Exactly solvable pieces for the SU(3) Heisenberg model on a modulated simple cubic lattice, J = (1, 1/4, 1/3, 3/4)

SU(3) spins, each with three colours, sit on an infinite simple cubic lattice with a periodic pattern of couplings. Its 3D cell has six sites (A1, A2, B1, B2, C1, C2), and A2(−1,0,0) is A2 shifted by (−1,0,0) cells. Each cell's 18 bonds form four symmetry classes:
class 1, J₁ = 1: A1–A2, A1–A2(−1,0,0), A1–A2(0,−1,0) (making sheets)
class 2, J₂ = 1/4: B1–C1, B1–C1(−1,0,0), B1–C1(−1,1,0), B2–C2(0,0,1), B2–C2(−1,0,1), B2–C2(0,−1,1) (making sheets)
class 3, J₃ = 1/3: A1–B1, A1–B1(−1,0,0), A1–B1(−1,1,0), A2–B2, A2–B2(0,1,0), A2–B2(−1,1,0) (making sheets)
class 4, J₄ = 3/4: C1–C2, C1–C2(0,−1,0), C1–C2(1,−1,0) (making sheets)
H = Σ J Pᵢⱼ counts each bond once, and Pᵢⱼ swaps two sites' colours. Bound the ground-state energy per site, e.

Decimal bounds are rounded outwards (lower ones down, upper ones up). Gaps and percentages come from the printed numbers.

Let pₖ be the mean of ⟨P⟩ over class k. The classes have 1/2, 1, 1 and 1/2 bonds per site, so e = (1/2)p₁ + (1/4)p₂ + (1/3)p₃ + (3/8)p₄. An operator inequality on a small piece, averaged over its symmetry copies, constrains p₁, p₂, p₃ and p₄ in any state. Minimizing e under such constraints gives a lower bound. A piece's sites are numbered as listed. The sum C of all swaps within a set equals Σ (column − row) over the boxes of its Young diagram, which has at most three rows, and subsets' diagrams combine by the Littlewood–Richardson rule. Diagrams are given by row lengths, in the order of the C terms.

Single bonds allow −1 ≤ p₁, p₂, p₃, p₄ ≤ 1, so e ≥ −35/24, with the optimum p = (−1, −1, −1, −1).

Stars.
(a) On the four-arm star {A1, A2, B1, A2(−1,0,0), A2(0,−1,0)}, P₁₂+P₁₃+P₁₄+P₁₅ = C(1…5) − C(2…5) has minimum −2, at [2,2,1] [2,2] (C = −2, 0) and [3,1,1] [3,1] (C = 0, 2), and next −1, at [4,1] [4] (C = 5, 6). Its bonds 1–2, 1–4, 1–5 (class 1) and 1–3 (class 3) give 3p₁ + p₃ ≥ −2, which the last optimum's −4 violates.
(b) The four-arm star {C1, B1, C2, C2(0,−1,0), C2(1,−1,0)} has the levels of (a). Its bonds 1–2 (class 2) and 1–3, 1–4, 1–5 (class 4) give p₂ + 3p₄ ≥ −2, which the last optimum's −4 violates.
(c) On the six-arm star {A1, A2, B1, A2(−1,0,0), A2(0,−1,0), B1(−1,0,0), B1(−1,1,0)}, P₁₂+P₁₃+P₁₄+P₁₅+P₁₆+P₁₇ = C(1…7) − C(2…7) has minimum −2, at [3,3,1] [3,3] (C = 1, 3), [4,2,1] [4,2] (C = 3, 5) and [5,1,1] [5,1] (C = 7, 9), and next −1. Its bonds 1–2, 1–4, 1–5 (class 1) and 1–3, 1–6, 1–7 (class 3) give 3p₁ + 3p₃ ≥ −2, which the last optimum's −6 violates.
(d) The six-arm star {C1, B1, C2, B1(1,0,0), C2(0,−1,0), B1(1,−1,0), C2(1,−1,0)} has the levels of (c). Its bonds 1–2, 1–4, 1–6 (class 2) and 1–3, 1–5, 1–7 (class 4) give 3p₂ + 3p₄ ≥ −2, which the last optimum's −6 violates.
By (a), (b), (c) and (d), e = (1/12)(3p₁ + p₃) + (1/16)(p₂ + 3p₄) + (1/12)(3p₁ + 3p₃) + (1/16)(3p₂ + 3p₄) ≥ −1/6 − 1/8 − 1/6 − 1/8 = −7/12, now at p = (−2/3, 0, 0, −2/3).

Complete multipartite pieces.
(e) On the square {A1, B2, A2, A2(0,−1,0)} (opposite corners first), P₁₃+P₁₄+P₂₃+P₂₄ = C(1…4) − C(3,4) − C(1,2) has minimum −2, at [2,1,1] [2] [1,1] (C = −2, 1, −1) and [2,2] [2] [2] (C = 0, 1, 1), up to swapping like groups of sites, and next 0, for example at [2,1,1] [1,1] [1,1] (C = −2, −1, −1). Its bonds 1–3, 1–4 (class 1) and 2–3, 2–4 (class 3) give 2p₁ + 2p₃ ≥ −2, which the last optimum's −4/3 satisfies.
They gain nothing, as p = (−2/3, 0, 0, −2/3) still satisfies all 3 inequalities kept for these pieces. The others are 2p₂ + 2p₃ ≥ −2, from equal weights on the square {A1, C1(−1,0,0), B1, B1(−1,0,0)} (opposite corners first); and 2p₂ + 2p₄ ≥ −2, from equal weights on the square {B1, C2, C1, C1(−1,1,0)} (opposite corners first).

Trial states give upper bounds.
A group of n sites, antisymmetrized in n colours, has P = −1 inside. Between groups of n and m sites with s colours in common, ⟨P⟩ = s/(nm).
Colour {A1, A2, B2} with 1,2,3 and {B1, C1, C2} with 1,2,3, and repeat in every cell. Then p₁ = (−1 + 2 × 1/3)/3 = −1/9, p₂ = (−1 + 5 × 1/3)/6 = 1/9, p₃ = (−1 + 5 × 1/3)/6 = 1/9 and p₄ = (−1 + 2 × 1/3)/3 = −1/9, so e ≤ −7/216 < −0.0324.
Random colours have e = 35/72, and the trial state gains 14/27 on that.

Each row keeps the pieces above it, except in the last column. Gaps run from the exact fractions above to the −7/216 of the trial state, relative to that gain.
pieces added | inequalities kept for these pieces (the strongest for each left side) | e ≥ | gap | e ≥ from these and single bonds
single bonds | 8 | −1.4584 | 275% | −1.4584
stars | 19 | −0.5834 | 106% | −0.5834
complete multipartite pieces | 3 | −0.5834 | 106% | −0.8750
The last column also rests on:
  for complete multipartite pieces, e = (1/6)p₁ + (1/8)p₄ + (1/6)(2p₁ + 2p₃) + (1/8)(2p₂ + 2p₄) ≥ −1/6 − 1/8 − 1/3 − 1/4 = −7/8
Of the inequalities kept in all rows together, 15 aren't printed above, as no bound in the table needs them.

So −0.5834 ≤ e ≤ −0.0324. The trial state leaves slack 16/9 in (a), 16/9 in (b), 2 in (c) and 2 in (d). Multiplied by 1/12, 1/16, 1/12 and 1/16, that is 27%, 20%, 30% and 23% of the gap of 119/216.

Varying J₂ alone also uses:
  3p₂ ≥ −2, from equal weights on the three-arm star {B1, C1, C1(−1,0,0), C1(−1,1,0)}
  3p₄ ≥ −2, from equal weights on the three-arm star {C1, C2, C2(0,−1,0), C2(1,−1,0)}
The bound is then a broken line:
J₂ | optimal p | e ≥
0 to 3/8 | (−2/3, 0, 0, −2/3) | −7/12
3/8 to 2 | (−2/3, −2/3, 0, 0) | −1/3 − (2/3)J₂